Temple's bound by hand for the lowest ¹S level of the two-electron ion with Z = 2.5

Two electrons move in continuous space around a fixed nucleus of charge 2.5. In atomic units,
H = p₁²/2 + p₂²/2 − 2.5/r₁ − 2.5/r₂ + 1/r₁₂.
The ¹S sector has L = 0, even parity and symmetry in the positions of 1 and 2. Its continuum starts at E∞ = −3.125, the 1s energy of the one-electron ion. Enclose its lowest level E₁ with a single exponential, relative to the binding energy B = E∞ − E₁.

Bounds are rounded outwards (lower ones down, upper ones up). Gaps and the final percentages come from the printed numbers.

The next level. Removing the positive term 1/r₁₂ lowers the first levels to −6.25 (1s²), −3.906… (1s2s) and −3.472… (1s3s). On 1s² and 1s2s, r₁₂ has the matrix D ≈ [0.8750, −0.2548; −0.2548, 2.468], and by Cauchy–Schwarz 1/r₁₂ is at least the operator that is D⁻¹ on them and 0 elsewhere (Bazley's projection). Adding D⁻¹ to their energies gives [−5.072, 0.122; 0.122, −3.488], with eigenvalues −5.081 and −3.479. 1s3s and the higher states stay put, so, rounding down, E₂ ≥ −3.48. With no level in between, (H − E₁)(H + 3.48) ≥ 0, which is Temple's E₁ ≥ ⟨H⟩ − σ²/(−3.48 − ⟨H⟩) for a state with ⟨H⟩ < −3.48 and variance σ².

An uncorrelated function. Take φ = exp(−2.3r₁ − 2.3r₂), with θᵢ the angle at particle i:
Hφ/φ = −5.29 − 0.2/r₁ − 0.2/r₂ + 1/r₁₂.
Here ⟨1/r₁⟩ = ⟨1/r₂⟩ = 2.3 and ⟨1/r₁₂⟩ = 1.4375, so ⟨H⟩ ≈ −5.290000 − 0.460000 − 0.460000 + 1.437500 = −4.7725. Also ⟨1/r₁₂²⟩ = 529/150, ⟨1/r₁²⟩ = 10.58 and ⟨1/(r₁r₁₂)⟩ = 3.9675, and likewise for r₂. The covariances of 1/r₁, 1/r₂ and 1/r₁₂ are
[5.29, 0, 0.661; 0, 5.29, 0.661; 0.661, 0.661, 1.46].
Weighted by the coefficients in Hφ/φ, the diagonal gives 0.2116 + 0.2116 + 1.4600 and the cross terms −0.5288, so σ² ≈ 1.354. Subtracting 1.354/1.2925 gives −5.821 ≤ E₁ ≤ −4.7725.

A correlated function. Take φ = exp(−2.5r₁ − 2.5r₂ + 0.35r₁₂):
Hφ/φ = −6.3725 + 0.3/r₁₂ + 0.875 cos θ₁ + 0.875 cos θ₂.
Here ⟨1/r₁₂⟩ ≈ 1.310 and ⟨cos θ₁⟩ = ⟨cos θ₂⟩ = 12150/18299, so ⟨H⟩ ≈ −6.37250 + 0.39300 + 0.58097 + 0.58097 = −4.81756, which rounds up to −4.8175. The covariances of 1/r₁₂, cos θ₁ and cos θ₂ are
[1.146, −0.1139, −0.1139; −0.1139, 0.1750, −0.04555; −0.1139, −0.04555, 0.1750].
Weighted by the coefficients in Hφ/φ, the diagonal gives 0.1031 + 0.1340 + 0.1340 and the cross terms −0.1893, so σ² ≈ 0.1818. Subtracting 0.1818/1.3375 gives −4.9535 ≤ E₁ ≤ −4.8175.

For scale, a separate calculation with 106 Hylleraas terms gives −4.8419193 ≤ E₁ ≤ −4.8419161, whose upper end gives B ≈ 1.72. These are several choices of exp(−αr₁ − βr₂ + γr₁₂), some tuned on a coarse grid:
choice | α, β, γ | E₁ ≤ | σ² | E₁ ≥ | gap/B
hydrogenic | 2.5, 2.5, 0 | −4.6875 | 1.725 | −6.12 | 0.83
tuned for ⟨H⟩ at γ = 0 | 2.2, 2.2, 0 | −4.7850 | 1.4812 | −5.93 | 0.67
tuned for Temple at γ = 0 | 2.3, 2.3, 0 | −4.7725 | 1.354 | −5.821 | 0.61
tuned for ⟨H⟩ | 2.4, 2.4, 0.3 | −4.8273 | 0.211 | −4.9840 | 0.091
tuned for Temple | 2.5, 2.5, 0.35 | −4.8175 | 0.1818 | −4.9535 | 0.079
exact cusps | 2.5, 2.5, 0.5 | −4.7954 | 0.3894 | −5.0915 | 0.17

One more term, ψ = (1 + t f) exp(−2.5r₁ − 2.5r₂ + 0.35r₁₂), with t chosen for the lower bound:
f | t | E₁ ≤ | σ² | E₁ ≥ | gap/B
r₁₂² | −0.042 | −4.8077 | 0.163 | −4.9305 | 0.071
r₁r₂ cos θ₃ | 0.16 | −4.8264 | 0.0982 | −4.8994 | 0.042
(r₁² + r₂²) | 0.084 | −4.82555 | 0.15454 | −4.9405 | 0.067
The table leaves out f = r₁₂, (r₁ − r₂)², (r₁ + r₂) and r₁r₂, each of which removes under 3% of the lower bound's error. For f = r₁r₂ cos θ₃, in Lehmann's form, E₁ ≥ −3.48 + ‖(H + 3.48)ψ‖²/⟨ψ|H + 3.48|ψ⟩ ≈ −3.48 − (1.9709 − 0.93189t + 2.3496t²)/(1.3376 − 0.0019416t − 0.44444t²), which at t = 0.16 is at least −4.8994.

Measured from −4.8419161, that function's upper bound is 0.90% of B higher and its lower bound 3.3% lower, against 82% without repulsion. Bazley's small matrix itself gives E₁ ≥ −5.09, which is 14% lower.